Moment bounds for a dimer of e_g ions with four electrons

The cluster has four orbitals and four electrons, with model parameters in eV:
- ion A: orbitals z² and x²−y² at ε = 0, with x²−y² raised by 0.5; U = 3, J = 0.7
- ion B: orbitals z² and x²−y² at ε = −2, with x²−y² raised by 0.5; U = 3, J = 0.7
Each atom has Σ εᵢnᵢ + U Σ nᵢ↑nᵢ↓, plus Kanamori's (U − 5J/2)nᵢnⱼ − 2J Sᵢ·Sⱼ + J(c†ᵢ↑c†ᵢ↓cⱼ↓cⱼ↑ + h.c.) for each pair of its orbitals. The hopping −t Σσ (c†ᵢσ cⱼσ + h.c.) has t = 0.4 for A(z²)–B(z²); t = 0.1 for A(x²−y²)–B(x²−y²).

E(S) is this finite model's lowest energy with total spin S, measured from −1.2 eV, the rounded minimum without hopping. Do high-degree operators on single atoms or bilinears between atoms give the better lower bound?

Bounds are rounded outwards (lower ones down, upper ones up, after a tiny safety margin that can shift even round values). Gaps and percentages come from the printed numbers, and those marked ≤ are rounded up.

Writing n(s) for n electrons with spin s, the interacting atoms have these lowest energies at and near their fillings:
- A: 1(1/2) at 0; 2(0) at 2.640; 2(1) at 1.4; 3(1/2) at 6
- B: 1(1/2) at −2; 2(0) at −1.360; 2(1) at −2.6; 3(1/2) at 0

Without hopping, a lowest state has 2(1) on A and 2(1) on B, at 1.4 − 2.6. With it, numerical eigenvectors give E(0) ≤ −0.18475, E(1) ≤ −0.13027 and E(2) ≤ 0.0001. For certified lower bounds we minimize ⟨H⟩ over symmetric moments that make ⟨X†Y⟩ positive semidefinite for X and Y in one list for the whole cluster, in a state annihilated by Σnᵢ − 4, by the total Sᶻ − S and S⁺, and by operators that lead to an impossible sector. The list always has 1, c, c† and the bilinears within each atom.

One route adds the bilinears between atoms, which gives the D, Q and G conditions. The other makes each interacting atom's density matrix positive, and adds the spin-½ parts of its cubic operators c†cc and quintic ones c†c†ccc, with adjoints, in which just one orbital, a hopping one, appears an odd number of times. For example, with A's orbitals numbered in order, the commutator of c₁↑ with that atom's energy is 3n₁↓c₁↑ + 0.9n₂↑c₁↑ + 1.6n₂↓c₁↑ − 0.7S⁻₂c₁↓ + 0.7c†₁↓c₂↓c₂↑. Spin dressing adds Sᶻc↑ + S⁻c↓, with an ion's spin and another atom's hopping electron.

constraints | moments for each S | seconds | E(0) ≥ | E(1) ≥ | gap/|E(0)|
atomic density matrices | 40, 80 | 0.1 | −1.001 | −0.562 | 442%
those + cubic | 88, 176 | 0.3 | −0.1922 | −0.1345 | 4.0%
those + cubic + quintic | 200, 400 | 0.7 | −0.18495 | −0.1326 | 0.11%
DQG | 50, 110 | 0.2 | −0.2049 | −0.13028 | 11%
DQG + atomic density matrices | 56, 120 | 0.2 | −0.2049 | −0.13028 | 11%
both routes | 200, 408 | 0.5 | −0.18493 | −0.13028 | 0.097%
both + spin dressing | 218, 456 | 0.6 | −0.18483 | −0.13028 | 0.043%

For the singlet, which hopping takes down to −0.185 eV, the atomic route ends within 0.2 meV, while DQG leaves 20.15 meV. The trial states put the triplet 54.48 meV above the singlet, and the table proves at least 54.47 meV. These are some uncertified optimal moments for S = 0, each rounded on its own, where a hop is Σσ (c†c + h.c.).

mean of | first row | with cubic | DQG | last row | trial state, symmetrized
electrons in A(z²) | 1.000 | 0.941 | 0.936 | 0.941 | 0.941
electrons in A(x²−y²) | 1.000 | 0.994 | 0.990 | 0.995 | 0.995
electrons in B(z²) | 1.000 | 1.059 | 1.065 | 1.059 | 1.059
electrons in B(x²−y²) | 1.000 | 1.006 | 1.009 | 1.005 | 1.005
spin squared on A | 2.000 | 1.892 | 1.877 | 1.899 | 1.899
spin squared on B | 2.000 | 1.892 | 1.877 | 1.899 | 1.899
hop A(z²)–B(z²) | 2.000 | 0.828 | 0.867 | 0.818 | 0.818
hop A(x²−y²)–B(x²−y²) | 2.000 | 0.338 | 0.337 | 0.249 | 0.247
spin product of A and B | −2.000 | −1.892 | −1.877 | −1.899 | −1.899

Scaling every hopping changes the comparison as follows.

S | factor | E(S) ≤ | with cubic | gap | DQG | gap
0 | 0.25 | −0.01212 | −0.01261 | 4.0% | −0.0139 | 15%
0 | 0.5 | −0.0479 | −0.0500 | 4.4% | −0.0544 | 14%
0 | 2 | −0.6585 | −0.6792 | 3.1% | −0.7005 | 6.4%
0 | 4 | −2.0534 | −2.0826 | 1.4% | −2.0958 | 2.1%
1 | 0.25 | −0.008118 | −0.00828 | 2.0% | −0.008119 | ≤0.02%
1 | 0.5 | −0.032511 | −0.03335 | 2.6% | −0.032512 | ≤0.01%
1 | 2 | −0.50843 | −0.5222 | 2.7% | −0.50844 | ≤0.01%
1 | 4 | −1.70877 | −1.7269 | 1.1% | −1.70878 | ≤0.01%